Weighted clusters for a compass–Γ-type model on the doubly decorated diamond lattice, K = (1, 1), Γ = −0.3

Spins 1/2 with Pauli matrices σ = (X, Y, Z) sit on the infinite diamond lattice with two extra sites in a row on every bond. Its 3D cell has ten sites (A1, A2, B1 to B8), and B6(1,0,0) is B6 shifted by (1,0,0) cells. Each cell's twelve bonds form two symmetry classes:
class 1, K₁ = 1: x-bonds A1–B5, A1–B6(1,0,0), A2–B2, A2–B8; y-bonds A1–B1, A1–B4, A2–B3, A2–B7 (making four-arm stars)
class 2, K₂ = 1: z-bonds B1–B2, B3–B6, B4–B8(0,0,−1), B5–B7(0,1,0) (making dimers)
H = Σ K σᵞᵢσᵞⱼ + Γ Σ (σᵅᵢσᵝⱼ + σᵝᵢσᵅⱼ) counts each bond once, with Γ = −0.3. Here γ is the bond's own axis, and α and β are the other two. Bound the ground-state energy per site, e.

Bounds are rounded outwards (lower ones down, upper ones up). Gaps and percentages come from the printed numbers.

Let k₁, k₂ be the means of ⟨σᵞσᵞ⟩ over each class and g₁, g₂ those of ⟨σᵅσᵝ + σᵝσᵅ⟩ over each class. Then e = 0.8 k₁ + 0.4 k₂ − 0.24 g₁ − 0.12 g₂. A symmetry that permutes the bonds' axes permutes X, Y and Z with them, by a rotation that includes time reversal if the permutation is odd. One bond is diagonal in Bell states, with levels −1, −1, 1.6, 0.4. Term by term, e ≥ −(6/5) × 1 = −1.2000.

Any state bounds e from above. These repeat a unit along the given cell vectors, perhaps with commuting or disjoint gates on top, so that interval arithmetic can evaluate them on the infinite lattice.
optimized unit | repeated by | e ≤
20 unentangled spins | (1,1,1) (1,−1,0) (0,0,1) | −0.78 + 10⁻⁶
20 spins with 24 commuting gates exp(−iθSᶻSᶻ), one a bond, in local axes | (1,1,1) (1,−1,0) (0,0,1) | −0.8352
one 11-site and one 9-site cluster | (1,1,1) (1,−1,0) (0,0,1) | −0.8280
one 11-site and one 9-site cluster joined by three 4-site and one 2-site gate | (1,1,1) (1,−1,0) (0,0,1) | −0.8402

For Anderson's cluster bound, spread one cell's total couplings, 8 for k₁, 4 for k₂, −2.4 for g₁ and −1.2 for g₂, over the matching terms in a cluster, to make an operator W. Averaged over its symmetry copies, ⟨W⟩ = 10e in the ground state, so e ≥ λ/10 for its lowest eigenvalue λ. The weights can be tuned, and other terms added with weights that cancel over equivalent places, since neither changes that average. These are five of 29 clusters tried with tuned weights, each the best trade-off of bound and simplicity in its size range, except IV, picked as a weaker contrast:
I, A1 with three of its four neighbours and one further site: A1, B5, B1, B4, B7(0,1,0)
II, B1 with its two neighbours and four further sites: B1, A1, B2, B5, B6(1,0,0), B3(1,0,0), B7(0,1,0)
III, A1 with its four neighbours and three further sites: A1, B5, B6(1,0,0), B1, B4, B3(1,0,0), B2, B8(0,0,−1)
IV, a class-2 bond with its two neighbours and four further sites: B1, B2, A1, A2, B4, B8, B4(0,0,1), B8(0,0,−1)
V, A1 with its four neighbours and six further sites: A1, B5, B6(1,0,0), B1, B4, B3(1,0,0), B7(0,1,0), B2, B8(0,0,−1), A2, A2(0,0,−1)

The table has certified lower bounds on e, with the number of free weights in brackets. The gap is from a row's best bound to the best trial state's energy, relative to that energy's magnitude, 0.8402.
cluster | sites | bonds by class | equal weights | tuned weights | added pair terms | added four-site terms | gap | seconds
I | 5 | 3+1 | −1.0327 | −0.9143 (2) | −0.9110 (16) | none free | 8.4% | 0.2
II | 7 | 3+3 | −0.8936 | −0.8802 (4) | −0.8776 (47) | not run | 4.5% | 1
III | 8 | 4+3 | −0.8934 | −0.8752 (6) | −0.8675 (93) | not run | 3.2% | 6
IV | 8 | 4+3 | −0.9746 | −0.9697 (4) | −0.9693 (44) | not run | 15% | 2
V | 11 | 6+4 | −0.9191 | −0.8606 (6) | not run | not run | 2.4% | 3
On V, tuned weights close 74% of the gap from −0.9191. The 7 sites of II beat the 8 of IV by 0.0917.

Number the sites of V from 1 to 11. Each row's terms share its weight evenly.
for | terms | equal weight | mean in a ground state of that W | tuned weight
k₁ | 1–2, 1–3 | 8/3 | −0.304 | 3.3
k₁ | 1–4, 1–5 | 8/3 | −0.876 | 4
k₁ | 8–10, 9–11 | 8/3 | −0.953 | 0.7
k₂ | 2–7, 3–6 | 2 | −0.938 | 1.7
k₂ | 4–8, 5–9 | 2 | −0.292 | 2.3
g₁ | 1–2, 1–3 | −0.8 | 0.689 | −0.8
g₁ | 1–4, 1–5 | −0.8 | 0.046 | −1.3
g₁ | 8–10, 9–11 | −0.8 | 0.023 | −0.3
g₂ | 2–7, 3–6 | −0.6 | 0.025 | −0.6
g₂ | 4–8, 5–9 | −0.6 | 0.705 | −0.6
Equal weights let k₁ be −0.953 on 8–10 but −0.304 on the equivalent 1–2. Tuning gives these two terms the weights 0.35 and 1.7, and both means become −0.595 in a mixture of the tuned W's lowest states. With these rounded weights, interval Cholesky factorization proves W ≥ −8.6090, so e ≥ −0.8609. The table's −0.8606 comes from a separate certificate, with the weights tuned to seven decimals.

The best lower bound is the table's entry for V with tuned weights, whose certificate isn't printed. So −0.8606 ≤ e ≤ −0.8402, which is 0.0602 to 0.0806 below the unentangled state's −0.78. Diagonalizing 10 sites with periods (1,0,0) (0,1,0) (0,0,1) gives an uncertified −0.8067, which the upper bound rules out for the infinite lattice.
uncertified mean | optimum of cluster V | best trial state | difference × coefficient in e
k₁ | −0.5946 | −0.5681 | 0.0212
k₂ | −0.6580 | −0.6419 | 0.0064
g₁ | 0.3535 | 0.3762 | −0.0054
g₂ | 0.3069 | 0.3225 | −0.0019
The last column adds up to 0.0203, which differs from cluster V's gap of 0.0204 owing to rounding.

Retuning cluster III, without added terms, at other values of Γ gives these bounds, beside its uncertified means:
Γ | e ≥ | k₁ | k₂ | g₁ | g₂
−0.9 | −1.1493 | −0.58 | −0.60 | 0.42 | 0.40
−0.7 | −1.0517 | −0.58 | −0.63 | 0.41 | 0.36
−0.5 | −0.9598 | −0.59 | −0.66 | 0.39 | 0.33
−0.1 | −0.8032 | −0.61 | −0.72 | 0.27 | 0.24
0.1 | −0.8032 | −0.61 | −0.72 | −0.27 | −0.24
0.5 | −0.9598 | −0.59 | −0.66 | −0.39 | −0.33
Used as a trial state at another Γ, the original ground state has energy e + (0.8 g₁ + 0.4 g₂)(Γ + 0.3), which can't be below that row's bound. Since e ≤ −0.8402, Γ = −0.1 gives 0.8 g₁ + 0.4 g₂ ≥ (−0.8032 + 0.8402)/0.2 ≥ 0.185 and Γ = −0.9 gives 0.8 g₁ + 0.4 g₂ ≤ (−1.1493 + 0.8402)/(−0.6) ≤ 0.516.